A local average in the repulsive lattice gas on the square lattice with two types of bond

The infinite square lattice has sites A and B in each cell (x,y). With a bare letter meaning cell 0, the bonds of type 1 are the translates of A–A(0,1), A–B and A–B(−1,0); those of type 2 are the translates of B–B(0,1). Each site holds n = 0 or 1 particles. The Boltzmann weight has a factor (1/10)^(nᵢnⱼ) for each bond of type 1, (1/4)^(nᵢnⱼ) for each bond of type 2 and (1/5)^nᵢ for each site. Bound ⟨nᵢ⟩ on site B, averaged over the lattice's symmetries, in any periodic Gibbs state.

Bounds are rounded outwards (lower ones down, upper ones up), and the gaps between them come from the printed numbers.

Averaging over lattice symmetries keeps a state Gibbs. In a Gibbs state any finite set of free sites has Boltzmann probabilities given its boundary (the Dobrushin–Lanford–Ruelle equations), but the boundary's distribution is unknown. So any quantity's average lies between its least and greatest conditional mean, and terms that average to zero by symmetry may be added to it first. The tables give these conditional means, with one boundary state for each distinct row of means, and in each ⟨X⟩ is the wanted average.

Let site 0 = B be free, with the boundary 1 = A, 2 = A(1,0), 3 = B(0,1), 4 = B(0,−1). Take X = n₀ and Y = (n₃ + n₄)/2. By symmetry ⟨X⟩ = ⟨Y⟩.
boundary | odds 0:1 | X | Y | X − (1/201)(X − Y) | X − (2/15)(X − Y)
0000 | 5:1 | 1/6 | 0 | 0.166 | 13/90
0001 | 20:1 | 1/21 | 1/2 | 0.050 | 0.108
0011 | 80:1 | 1/81 | 1 | 0.017 | 0.144
0100 | 50:1 | 1/51 | 0 | 0.020 | 0.017
0101 | 200:1 | 1/201 | 1/2 | 0.007 | 0.071
0111 | 800:1 | 1/801 | 1 | 0.006 | 0.134
1100 | 500:1 | 1/501 | 0 | 0.00199 | 0.002
1101 | 2000:1 | 1/2001 | 1/2 | 0.003 | 0.067
1111 | 8000:1 | 1/8001 | 1 | 0.005 | 0.133
X − (1/201)(X − Y) is least at 1100, so ⟨X⟩ ≥ 0.0019. X − (2/15)(X − Y) is greatest at 0000, so ⟨X⟩ ≤ 13/90.

Let sites 0 = B(−1,0) and 1 = A be free, with the boundary 2 = A(−1,0), 3 = B(−1,1), 4 = B(−1,−1), 5 = A(0,1), 6 = A(0,−1), 7 = B. Take X = n₀, Y = (n₃ + n₄)/2, V = n₀n₁ and W = n₀n₂. By symmetry ⟨X⟩ = ⟨Y⟩ and ⟨V⟩ = ⟨W⟩.
boundary | odds 00:01:10:11 | X | Y | V | W | X − (3/19)(X − Y) − (17/3)(V − W) | X − (2/15)(X − Y) − (13/2)(V − W)
000000 | 250:50:50:1 | 17/117 | 0 | 1/351 | 0 | 0.1062 | 0.107
000001 | 2500:50:500:1 | 0.164 | 0 | 1/3051 | 0 | 0.136 | 0.140
000011 | 25000:50:5000:1 | 0.166 | 0 | 1/30051 | 0 | 0.140 | 0.144
000111 | 250000:50:50000:1 | 0.1666 | 0 | 3×10⁻⁶ | 0 | 0.140 | 0.144
001000 | 1000:200:50:1 | 17/417 | 1/2 | 1/1251 | 0 | 0.109 | 0.097
001001 | 10000:200:500:1 | 0.047 | 1/2 | 1/10701 | 0 | 0.118 | 0.107
001011 | 100000:200:5000:1 | 0.048 | 1/2 | 1×10⁻⁵ | 0 | 0.119 | 0.108
001111 | 1000000:200:50000:1 | 0.048 | 1/2 | 1×10⁻⁶ | 0 | 0.119 | 0.108
011000 | 4000:800:50:1 | 17/1617 | 1 | 1/4851 | 0 | 0.166 | 0.141
011001 | 40000:800:500:1 | 0.012 | 1 | 1/41301 | 0 | 0.168 | 0.144
011011 | 400000:800:5000:1 | 0.012 | 1 | 2×10⁻⁶ | 0 | 0.168 | 0.144
011111 | 4000000:800:50000:1 | 0.012 | 1 | 2×10⁻⁷ | 0 | 0.168 | 0.144
100000 | 2500:500:50:1 | 17/1017 | 0 | 1/3051 | 17/1017 | 0.107 | 0.121
100001 | 25000:500:500:1 | 0.0193 | 0 | 1/26001 | 0.0193 | 0.125 | 0.142
100011 | 250000:500:5000:1 | 0.01957 | 0 | 4×10⁻⁶ | 0.01957 | 0.127 | 0.144
100111 | 2500000:500:50000:1 | 0.0196044 | 0 | 0.0000004 | 0.0196044 | 0.128 | 0.14442
101000 | 10000:2000:50:1 | 17/4017 | 1/2 | 1/12051 | 17/4017 | 0.1060 | 0.097
101001 | 100000:2000:500:1 | 0.005 | 1/2 | 1×10⁻⁵ | 0.005 | 0.111 | 0.103
101011 | 1000000:2000:5000:1 | 0.005 | 1/2 | 1×10⁻⁶ | 0.005 | 0.111 | 0.103
101111 | 10000000:2000:50000:1 | 0.005 | 1/2 | 1×10⁻⁷ | 0.005 | 0.111 | 0.103
111000 | 40000:8000:50:1 | 0.0011 | 1 | 1/48051 | 0.0011 | 0.165 | 0.141
111001 | 400000:8000:500:1 | 0.0012 | 1 | 2×10⁻⁶ | 0.0012 | 0.166 | 0.142
111011 | 4000000:8000:5000:1 | 0.00125 | 1 | 2×10⁻⁷ | 0.00125 | 0.166 | 0.143
111111 | 40000000:8000:50000:1 | 0.00125 | 1 | 2×10⁻⁸ | 0.00125 | 0.166 | 0.143
X − (3/19)(X − Y) − (17/3)(V − W) is least at 101000, so ⟨X⟩ ≥ 0.1060. X − (2/15)(X − Y) − (13/2)(V − W) is greatest at 100111, so ⟨X⟩ ≤ 0.1445.

Let sites 0 = B and 1 = B(0,1) be free, with the boundary 2 = A, 3 = A(1,0), 4 = B(0,−1), 5 = A(0,1), 6 = A(1,1), 7 = B(0,2). Take X = (n₀ + n₁)/2 and Y = (n₄ + n₇)/2. By symmetry ⟨X⟩ = ⟨Y⟩.
boundary | odds 00:01:10:11 | X | Y | X − (1/479)(X − Y) | X − (1/12)(X − Y)
000000 | 100:20:20:1 | 7/47 | 0 | 0.149 | 77/564
000001 | 400:20:80:1 | 17/167 | 1/2 | 0.103 | 0.135
000010 | 1000:20:200:1 | 1/11 | 0 | 0.091 | 0.083
000011 | 4000:20:800:1 | 0.085 | 1/2 | 0.086 | 0.120
000110 | 10000:20:2000:1 | 0.084 | 0 | 0.084 | 0.077
000111 | 40000:20:8000:1 | 0.0835 | 1/2 | 0.084 | 0.118
001001 | 1600:80:80:1 | 27/587 | 1 | 0.048 | 0.125
001010 | 4000:80:200:1 | 47/1427 | 1/2 | 0.034 | 0.072
001011 | 16000:80:800:1 | 0.026 | 1 | 0.028 | 0.107
001110 | 40000:80:2000:1 | 0.0247 | 1/2 | 0.026 | 0.064
001111 | 160000:80:8000:1 | 0.024 | 1 | 0.026 | 0.105
010010 | 10000:200:200:1 | 67/3467 | 0 | 0.019 | 0.018
010011 | 40000:200:800:1 | 0.012 | 1/2 | 0.013 | 0.053
010110 | 100000:200:2000:1 | 0.011 | 0 | 0.011 | 0.010
010111 | 400000:200:8000:1 | 0.010 | 1/2 | 0.011 | 0.051
011011 | 160000:800:800:1 | 0.005 | 1 | 0.007 | 0.088
011110 | 400000:800:2000:1 | 0.0035 | 1/2 | 0.005 | 0.045
011111 | 1600000:800:8000:1 | 0.003 | 1 | 0.005 | 0.086
110110 | 1000000:2000:2000:1 | 0.00199 | 0 | 0.00199 | 0.002
110111 | 4000000:2000:8000:1 | 0.001 | 1/2 | 0.002 | 0.043
111111 | 16000000:8000:8000:1 | 0.0005 | 1 | 0.003 | 0.084
X − (1/479)(X − Y) is least at 110110, so ⟨X⟩ ≥ 0.0019. X − (1/12)(X − Y) is greatest at 000000, so ⟨X⟩ ≤ 77/564.

Using every such identity gives a linear program for the boundary states' probabilities. Each row below adds one set of free sites, which replaces any that it contains. Ill-conditioning stops the optimization short in row 10. Gaps are relative to |⟨nᵢ⟩|, which is 0.115 at the last row's midpoint.
region added | unknowns | ⟨nᵢ⟩ ≥ | ⟨nᵢ⟩ ≤ | gap | time
each single site | 18 | 0.108 | 0.143 | 30% | 0.02 s
B, B(0,1) | 33 | 0.108 | 0.124 | 14% | 0.02 s
B(−1,0), A | 64 | 0.1101 | 0.1166 | 5.7% | 0.03 s
A, A(0,1) | 88 | 0.1109 | 0.1166 | 5.0% | 0.04 s
B(−1,−1), B(−1,0), A | 152 | 0.1136 | 0.1164 | 2.4% | 0.07 s
B(−1,0), A, A(0,1) | 256 | 0.1137 | 0.1164 | 2.3% | 0.2 s
B(−1,−1), B(−1,0), A, B(−1,1) | 272 | 0.1143 | 0.1164 | 1.8% | 0.1 s
B(0,−1), A, B, A(1,0), B(0,1) | 212 | 0.1150 | 0.1164 | 1.2% | 0.1 s
B(−1,0), A, B(−1,1), A(0,1), B(0,1), A(0,2) | 596 | 0.11508 | 0.11543 | 0.30% | 2 s
B(−1,0), A, B(−1,1), A(0,1), B(0,1), B(−1,2), A(0,2) | 628 | 0.11508 | 0.11543 | 0.30% | 2 s

In row 8, the range is [0.0996, 0.1666] from one region and its own symmetries alone, [0.1132, 0.1172] with identities between single sites and [0.1149, 0.1164] with those between pairs. The largest shifts, in total variation, that each neighbour alone can cause in a site's distribution sum to as much as 4×5/34 ≈ 0.588, so Dobrushin's criterion proves the Gibbs state unique. With the weight (1/10)^(nᵢnⱼ) changed to w^(nᵢnⱼ), row 8 gives [0.1141, 0.1158] at w = 1/20, [0.1161, 0.1174] at w = 1/6 and [0.1176, 0.1186] at w = 1/4.